Bound states of a waveguide link with two leads

· ← A · · · ·
· · B · · · ·
· · C D · · ·
· E F G H · ·
I J K · L M N
· · O · · · ·
· ← P · · · ·

A to P are unit squares. Each arrow continues its row or column to infinity. With hard walls, bound the eigenvalues λₙ of −∇² below the continuum.

Bounds are rounded outwards (lower ones down, upper ones up). Gaps and binding energies come from the printed numbers.

The leads are 1 wide, so the continuum's edge is π² = 9.869604. Cutting off the leads and separating these pieces, with Neumann conditions on all sides that aren't entirely wall, can only lower any level that lies below the edge:

piece | size | hard on | levels/π²
A | 1×1 | right, top | (1/2)² + (1/2)² = 1/2; too high: (1/2)² + (3/2)² = 5/2
B, O | 1×1 | left, right | too high: 1 + 0 = 1
CFK | 1×3 | no side | 0 + 0 = 0; 0 + (1/3)² = 1/9; 0 + (2/3)² = 4/9; too high: 0 + 1 = 1
DG, EJ, HL | 1×2 | bottom, top | 0 + (1/2)² = 1/4; too high: 0 + 1 = 1
I | 1×1 | left, bottom, top | too high: (1/2)² + 1 = 5/4
MN | 2×1 | right, bottom, top | too high: (1/4)² + 1 = 17/16
P | 1×1 | right, bottom | (1/2)² + (1/2)² = 1/2; too high: (1/2)² + (3/2)² = 5/2

With eight values below 1, at most eight levels lie there. Hard walls around CDFG (2×2, with 1/2) prove at least one.

Cut each lead off. A hard wall at the cut raises the levels. A Robin wall with the coefficient κ = √(t − ε), where t is that lead's threshold, can only lower any level that lies below the energy ε. With ε at the edge, finite elements (Lehmann–Goerisch from below, Ritz from above) bracket the count:

lead kept, in widths | Robin levels ≥ | hard levels ≤ | count | time
0 | 3.449, 5.126, 8.133, 8.206, 8.399, 9.478, 9.840, 10.25 | 3.450, 5.129, 8.303, 9.373, 9.708, 9.938 | 5 to 7 | 0.4 s
1/2 | 3.449, 5.127, 8.286, 8.832, 8.876, 9.503, 9.849, 10.23 | 3.450, 5.128, 8.297, 9.268, 9.460, 9.732, 10.28 | 6 to 7 | 0.6 s
3/2 | 3.449, 5.127, 8.291, 9.020, 9.069, 9.529, 9.849, 10.17 | 3.450, 5.128, 8.294, 9.099, 9.169, 9.589, 9.931 | 6 to 7 | 0.5 s

Putting ε at each level gives the lower bounds below, and trial tails that decay at the rate κ give the upper ones. Binding is the edge minus the upper bound.

n | κ | lower | upper | binding/edge | gap/binding
1 | 2.533 | 3.44958 | 3.44962 | 65.0% | 0.00062%
2 | 2.177 | 5.12761 | 5.12764 | 48.0% | 0.00063%
3 | 1.255 | 8.29238 | 8.29293 | 16.0% | 0.035%
4 | 0.9005 | 9.05825 | 9.05837 | 8.22% | 0.015%
5 | 0.8685 | 9.11495 | 9.11508 | 7.64% | 0.017%
6 | 0.563 | 9.55229 | 9.55244 | 3.21% | 0.047%
7 | 0.1019 | 9.85895 | 9.85918 | 0.11% | 2.2%

So exactly seven levels lie below the edge, and the hard walls miss one. The maps give the trial probabilities in percent (uncertified), with the sign of ψ, or ± where both signs matter.

n = 1, with under 1% in the leads:
 ·  · <1  ·  ·  ·  ·
 ·  · <1  ·  ·  ·  ·
 ·  · 12  8  ·  ·  ·
 · 10 37 12 <1  ·  ·
<1  9 12  · <1 <1 <1
 ·  · <1  ·  ·  ·  ·
 ·  · <1  ·  ·  ·  ·

n = 2, with under 1% in the leads:
  ·   ·  <1   ·   ·   ·   ·
  ·   ·  −1   ·   ·   ·   ·
  ·   · −13 −15   ·   ·   ·
  · +11  ±9 −14  −1   ·   ·
 +1 +19 +15   ·  <1  <1  <1
  ·   ·  +1   ·   ·   ·   ·
  ·   ·  <1   ·   ·   ·   ·

n = 3, with under 1% in the leads:
  ·   ·  −1   ·   ·   ·   ·
  ·   ·  −3   ·   ·   ·   ·
  ·   ·  −9  ±1   ·   ·   ·
  ·  <1  −2 +17 +33   ·   ·
 <1  +1  +1   · +25  +7  <1
  ·   ·  <1   ·   ·   ·   ·
  ·   ·  <1   ·   ·   ·   ·

n = 4, with 18% in the leads:
  ·   · +24   ·   ·   ·   ·
  ·   · +16   ·   ·   ·   ·
  ·   ·  +7  +2   ·   ·   ·
  ·  ±1  −7  −1  +1   ·   ·
 +1  +3  ±2   ·  +1  +1  <1
  ·   ·  +6   ·   ·   ·   ·
  ·   ·  +9   ·   ·   ·   ·

n = 5, with 22% in the leads (rounding makes the sum 101%):
  ·   ·  −7   ·   ·   ·   ·
  ·   ·  −4   ·   ·   ·   ·
  ·   ·  −1  <1   ·   ·   ·
  ·  −3  ±1  +1  −1   ·   ·
 −1  −3  +5   ·  −2  −1  <1
  ·   · +18   ·   ·   ·   ·
  ·   · +31   ·   ·   ·   ·

n = 6, with 11% in the leads:
  ·   · −10   ·   ·   ·   ·
  ·   ·  ±2   ·   ·   ·   ·
  ·   ·  +6 +10   ·   ·   ·
  ·  ±3 −21  ±2  <1   ·   ·
 +6 +24  ±3   ·  −1  −1  <1
  ·   ·  <1   ·   ·   ·   ·
  ·   ·  <1   ·   ·   ·   ·

n = 7, with 32% in the leads:
  ·   ·  +3   ·   ·   ·   ·
  ·   ·  ±1   ·   ·   ·   ·
  ·   ·  −9  ±3   ·   ·   ·
  ·  −3  ±4 +13  ±2   ·   ·
 <1  +1  +4   · −12 −10  −1
  ·   ·  ±1   ·   ·   ·   ·
  ·   ·  −1   ·   ·   ·   ·